Three electrons in a box with two barriers, in one dimension

Three electrons (ħ = m = 1) move in the continuum between hard walls at x = ±8, in the potential v(x) = χ[−2.75, −2.25] + 4χ[2.25, 2.75], where χ is 1 on its interval and 0 elsewhere. They have the softened Coulomb repulsion w(r) = 1/√(r² + 0.0625). E is the lowest doublet, and E′ the lowest quartet.

Bounds, including those on w, one-electron levels and Onsager's cost, are rounded outwards (lower ones down, upper ones up). Tabulated gaps come from the printed numbers.

The lowest one-electron levels are:
orbital | free wavenumber | energy to first order in v | certified at least
1 | (1/16)π | 0.019 + 0.243 | 0.104
2 | (1/8)π | 0.077 + 0.216 | 0.152
3 | (3/16)π | 0.173 + 0.005 | 0.179
4 | (1/4)π | 0.308 + 0.264 | 0.474
Dropping w gives E ≥ 2 × 0.104 + 0.152 = 0.360, and w ≥ w(16) ≥ 0.062 for each of three pairs raises that to 0.546.

Onsager: w is positive definite, so the three electrons with countercharges 0.3, 0.3 and 0.3 at −5.5, −0.25 and 5.5 have energy ≥ 0, self-terms included. In place of their repulsion, v gains 0.3w(|x + 5.5|) + 0.3w(|x + 0.25|) + 0.3w(|x − 5.5|), at a cost of ½(3 + 0.3² + 0.3² + 0.3²)w(0) + 0.09w(5.25) + 0.09w(5.75) + 0.09w(11) ≤ 6.581. The new levels give E ≥ 2 × 0.554 + 0.650 − 6.581 = −4.823, worse than dropping w.

A preliminary trial state gives E ≤ 0.96. Bazley's inequality w ≥ P[P(w + c)⁻¹P]⁻¹P − c holds for any projection P and shift c > 0. If P keeps the orbital products with energy under the cutoff 0.96 + 3c, all others stay at or above 0.96, and a finite matrix gives the bound. Projected singly, the pairs in the orbitals (1,1,2), even or odd under exchange, would trade means for harmonic means:
pair | number | ⟨w⟩ | 1/⟨1/(w + 0.05)⟩ − 0.05
(1,1) even | 1 | 0.797 | 0.382
(1,2) odd | 1.5 | 0.226 − 0.078 ≈ 0.148 | 0.131
(1,2) even | 0.5 | 0.226 + 0.078 ≈ 0.304 | 0.152
First order is about 0.360 + 0.797 + 1.5 × 0.148 + 0.5 × 0.304 ≈ 1.531. The cutoff 1.11 keeps 37 doublets and gives 0.958. The best trial state's main configurations in the first eight orbitals have these uncertified weights.
orbitals | energy | in that matrix's lowest state | in the best trial state
(1,1,2) | 2 × 0.104 + 0.152 = 0.360 | 0.4528 | 0.4601
(2,3,3) | 0.152 + 2 × 0.179 = 0.510 | 0.3208 | 0.3348
(1,1,3) | 2 × 0.104 + 0.179 = 0.387 | 0.0681 | 0.0581
(2,2,3) | 2 × 0.152 + 0.179 = 0.483 | 0.0538 | 0.0475
(1,2,4) | 0.104 + 0.152 + 0.474 = 0.730 | 0.0414 | 0.0413
(1,2,3) | 0.104 + 0.152 + 0.179 = 0.435 | 0.0254 | 0.0236
(2,3,4) | 0.152 + 0.179 + 0.474 = 0.805 | 0.0069 | 0.0061
all others | – | 0.0308 | 0.0285

Rayleigh–Ritz gives upper bounds, and gaps are relative to w's effect, 0.600.
c | cutoff | states | lower | upper | gap | time
0.05 | 1.11 | 37 | 0.9580 | 0.9621 | 0.68% | 30 ms
0.3 | 1.86 | 92 | 0.95911 | 0.95996 | 0.14% | 30 ms
1 | 3.96 | 370 | 0.95945 | 0.95970 | 0.042% | 0.098 s
2 | 6.96 | 961 | 0.95953 | 0.95966 | 0.022% | 0.53 s
At the fixed cutoff 3.96, c = 0.05 gives 0.95930, c = 0.5 gives 0.95939, c = 1 gives 0.95945 and c = 1.1 gives only the omitted states' 3.96 − 3 × 1.1 = 0.66. Altogether 0.95953 ≤ E ≤ 0.95966. Even without w, the enclosures of the orbital energies would leave a gap of 7.2×10⁻⁵.

The same method encloses the other state.
state | bound without w | main orbitals and weight | lower | upper | minus E
lowest quartet | 0.435 | (1,2,3), 95% | 0.961067 | 0.961131 | [0.001407, 0.001601]

Other repulsions give:
w | E | E′ − E
0.1/√(r² + 0.0625) | [0.45461, 0.45503] | [0.03597, 0.03646]
0.25/√(r² + 0.0625) | [0.55596, 0.55652] | [0.01577, 0.01640]
0.5/√(r² + 0.0625) | [0.69847, 0.69887] | [0.00590, 0.00639]
1.5/√(r² + 0.0625) | [1.20806, 1.20816] | [0.00040, 0.00058]